Supersymmetric fermions on a graph of seven sites and ten bonds

Spinless fermions may not occupy both ends of a bond, and the bonds are 1–2, 1–3, 2–3, 2–4, 2–5, 3–4, 3–6, 5–6, 5–7, 6–7. Pᵢ projects on the states with all neighbours of i empty, and H = Σᵢ λᵢ²Pᵢ + Σ λᵢλⱼ(Pᵢc†ᵢcⱼPⱼ + h.c.), the second sum over bonds. Find the lowest eigenvalue E₀, and the particle numbers N at which it occurs, for
  (a) λ = (3, 3, 3, 3, 2, 2, 3)
  (b) λ = (2, 3, 3, 1, 1, 1, 1)
  (c) λ = (3, 3, 3, 3, 3, 3, 1)
  (d) λ = (1, 1, 1, 1, 1, 1, 1)

(a) Q = Σ λᵢcᵢPᵢ has Q² = 0 and QQ† + Q†Q = H. So H ≥ 0, and Q pairs every state of positive energy with one of the other parity. Counting configurations by N gives Witten's index 1 − 7 + 11 − 3 = 2, so E₀ = 0. With kets listing the occupied sites, created in ascending order, Q|i⟩ = λᵢ|∅⟩ and
  Q|14⟩ = −3|1⟩ + 3|4⟩; Q|15⟩ = −2|1⟩ + 3|5⟩; Q|16⟩ = −2|1⟩ + 3|6⟩; Q|17⟩ = −3|1⟩ + 3|7⟩; Q|26⟩ = −2|2⟩ + 3|6⟩; Q|27⟩ = −3|2⟩ + 3|7⟩; Q|35⟩ = −2|3⟩ + 3|5⟩; Q|37⟩ = −3|3⟩ + 3|7⟩; Q|45⟩ = −2|4⟩ + 3|5⟩; Q|46⟩ = −2|4⟩ + 3|6⟩; Q|47⟩ = −3|4⟩ + 3|7⟩
  Q|145⟩ = 2|14⟩ − 3|15⟩ + 3|45⟩; Q|146⟩ = 2|14⟩ − 3|16⟩ + 3|46⟩; Q|147⟩ = 3|14⟩ − 3|17⟩ + 3|47⟩
On N = 1 to 3, Q has the ranks 1, 6, 3, whatever the λ, as rescaling each ket by the product of its λᵢ shows. A sector has as many zero-energy states as configurations, minus the ranks of Q into it and out of it. At N = 2 the number of zero-energy states is 11 − 6 − 3 = 2, such as −3|15⟩ + 2|17⟩ + 6|35⟩ − 4|37⟩ − 3|45⟩ + 2|47⟩. On that state Q gives the coefficients 6 − 6 on |1⟩, −12 + 12 on |3⟩, 6 − 6 on |4⟩, −9 + 18 − 9 on |5⟩, 6 − 12 + 6 on |7⟩, and Q† gives 9 − 9 on |145⟩, −6 + 6 on |147⟩. All these sums vanish. So E₀ = 0, and it occurs only at N = 2.

(b) Now
  Q|14⟩ = −|1⟩ + 2|4⟩; Q|15⟩ = −|1⟩ + 2|5⟩; Q|16⟩ = −|1⟩ + 2|6⟩; Q|17⟩ = −|1⟩ + 2|7⟩; Q|26⟩ = −|2⟩ + 3|6⟩; Q|27⟩ = −|2⟩ + 3|7⟩; Q|35⟩ = −|3⟩ + 3|5⟩; Q|37⟩ = −|3⟩ + 3|7⟩; Q|45⟩ = −|4⟩ + |5⟩; Q|46⟩ = −|4⟩ + |6⟩; Q|47⟩ = −|4⟩ + |7⟩
  Q|145⟩ = |14⟩ − |15⟩ + 2|45⟩; Q|146⟩ = |14⟩ − |16⟩ + 2|46⟩; Q|147⟩ = |14⟩ − |17⟩ + 2|47⟩
On N = 1 to 3, Q has the ranks 1, 6, 3. At N = 2 the number of zero-energy states is 11 − 6 − 3 = 2, such as −6|15⟩ + 6|17⟩ + 5|35⟩ − 5|37⟩ − 3|45⟩ + 3|47⟩. On that state Q gives the coefficients 6 − 6 on |1⟩, −5 + 5 on |3⟩, 3 − 3 on |4⟩, −12 + 15 − 3 on |5⟩, 12 − 15 + 3 on |7⟩, and Q† gives 6 − 6 on |145⟩, −6 + 6 on |147⟩. All these sums vanish. So E₀ = 0, and it occurs only at N = 2.

(c) Now
  Q|14⟩ = −3|1⟩ + 3|4⟩; Q|15⟩ = −3|1⟩ + 3|5⟩; Q|16⟩ = −3|1⟩ + 3|6⟩; Q|17⟩ = −|1⟩ + 3|7⟩; Q|26⟩ = −3|2⟩ + 3|6⟩; Q|27⟩ = −|2⟩ + 3|7⟩; Q|35⟩ = −3|3⟩ + 3|5⟩; Q|37⟩ = −|3⟩ + 3|7⟩; Q|45⟩ = −3|4⟩ + 3|5⟩; Q|46⟩ = −3|4⟩ + 3|6⟩; Q|47⟩ = −|4⟩ + 3|7⟩
  Q|145⟩ = 3|14⟩ − 3|15⟩ + 3|45⟩; Q|146⟩ = 3|14⟩ − 3|16⟩ + 3|46⟩; Q|147⟩ = |14⟩ − 3|17⟩ + 3|47⟩
On N = 1 to 3, Q has the ranks 1, 6, 3. At N = 2 the number of zero-energy states is 11 − 6 − 3 = 2, such as −|15⟩ + 3|17⟩ + 2|35⟩ − 6|37⟩ − |45⟩ + 3|47⟩. On that state Q gives the coefficients 3 − 3 on |1⟩, −6 + 6 on |3⟩, 3 − 3 on |4⟩, −3 + 6 − 3 on |5⟩, 9 − 18 + 9 on |7⟩, and Q† gives 3 − 3 on |145⟩, −9 + 9 on |147⟩. All these sums vanish. So E₀ = 0, and it occurs only at N = 2.

(d) Now
  Q|14⟩ = −|1⟩ + |4⟩; Q|15⟩ = −|1⟩ + |5⟩; Q|16⟩ = −|1⟩ + |6⟩; Q|17⟩ = −|1⟩ + |7⟩; Q|26⟩ = −|2⟩ + |6⟩; Q|27⟩ = −|2⟩ + |7⟩; Q|35⟩ = −|3⟩ + |5⟩; Q|37⟩ = −|3⟩ + |7⟩; Q|45⟩ = −|4⟩ + |5⟩; Q|46⟩ = −|4⟩ + |6⟩; Q|47⟩ = −|4⟩ + |7⟩
  Q|145⟩ = |14⟩ − |15⟩ + |45⟩; Q|146⟩ = |14⟩ − |16⟩ + |46⟩; Q|147⟩ = |14⟩ − |17⟩ + |47⟩
On N = 1 to 3, Q has the ranks 1, 6, 3. At N = 2 the number of zero-energy states is 11 − 6 − 3 = 2, such as −|15⟩ + |17⟩ + 2|35⟩ − 2|37⟩ − |45⟩ + |47⟩. On that state Q gives the coefficients 1 − 1 on |1⟩, −2 + 2 on |3⟩, 1 − 1 on |4⟩, −1 + 2 − 1 on |5⟩, 1 − 2 + 1 on |7⟩, and Q† gives 1 − 1 on |145⟩, −1 + 1 on |147⟩. All these sums vanish. So E₀ = 0, and it occurs only at N = 2.